Frustrating spins 5/2 on a tetrahedron with a dangling site

All 5 sites have spin s = 5/2. H = Σ J Sᵢ·Sⱼ over 7 bonds:
J = 2 on 1–2, 1–4, 2–3, 3–4
J = 1 on 4–5
J = x on 1–3, 2–4
As x rises from 0, bound the first point x* at which the ground state's total spin changes.

Bounds are rounded outwards (lower ones down, upper ones up), and the intercepts and slopes of the states' lines are rounded up.

Write H = A + xB. For x ≤ 0, Lieb–Mattis applies to the sublattices {1,3,5} and {2,4}, of spins 3×5/2 = 15/2 and 2×5/2 = 5, so S = 5/2. Let E be the lowest energy with S = 5/2, and F that of the other 12 sectors. Certified diagonalization (<0.1 s) gives, at x = 0:
S | multiplets | energy ≥ | slope ⟨B⟩ ≤
1/2 | 45 | −56.517 | 12.327
3/2 | 84 | −60.912 | 12.377
5/2 | 111 | −64.869 | 12.433
7/2 | 120 | −60.892 | 12.332
9/2 | 115 | −55.379 | 12.271
11/2 | 100 | −48.150 | 12.246
The 7 sectors left out have energy ≥ −39.086.

Split B into solvable pieces:
  S₁·S₃ ≥ −(5/2)×(5/2 + 1) = −8.75
  S₂·S₄ ≥ −(5/2)×(5/2 + 1) = −8.75
So B ≥ −8.75 − 8.75 = −17.5. By Weyl, F ≥ −60.912 − 17.5x while E's state at x = 0 gives E ≤ −64.868 + 12.433x, so x* ≥ 3.956/29.933 ≥ 0.132.

E and F are concave, so they lie above their chords and below their states' lines ⟨A⟩ + x⟨B⟩. The spin holds while one of E's lines is under F's chords, and has changed once one of F's lines is under E's chords.
x = 2: E ≥ −40.263 with line −6.865 − 16.698x, and F ≥ −39.873 (S = 3/2) with line −10.384 − 14.744x.
  [0, 2] is safe: at worst, where two of E's lines meet at 58.003/29.131, −40.112 < −39.967.

So S = 5/2 for every x up to 2, and x* is larger, if it exists. Classical spins start to cant near 2.00. Further diagonalization finds a ground state with S = 5/2 at x = 3, 5 and 10.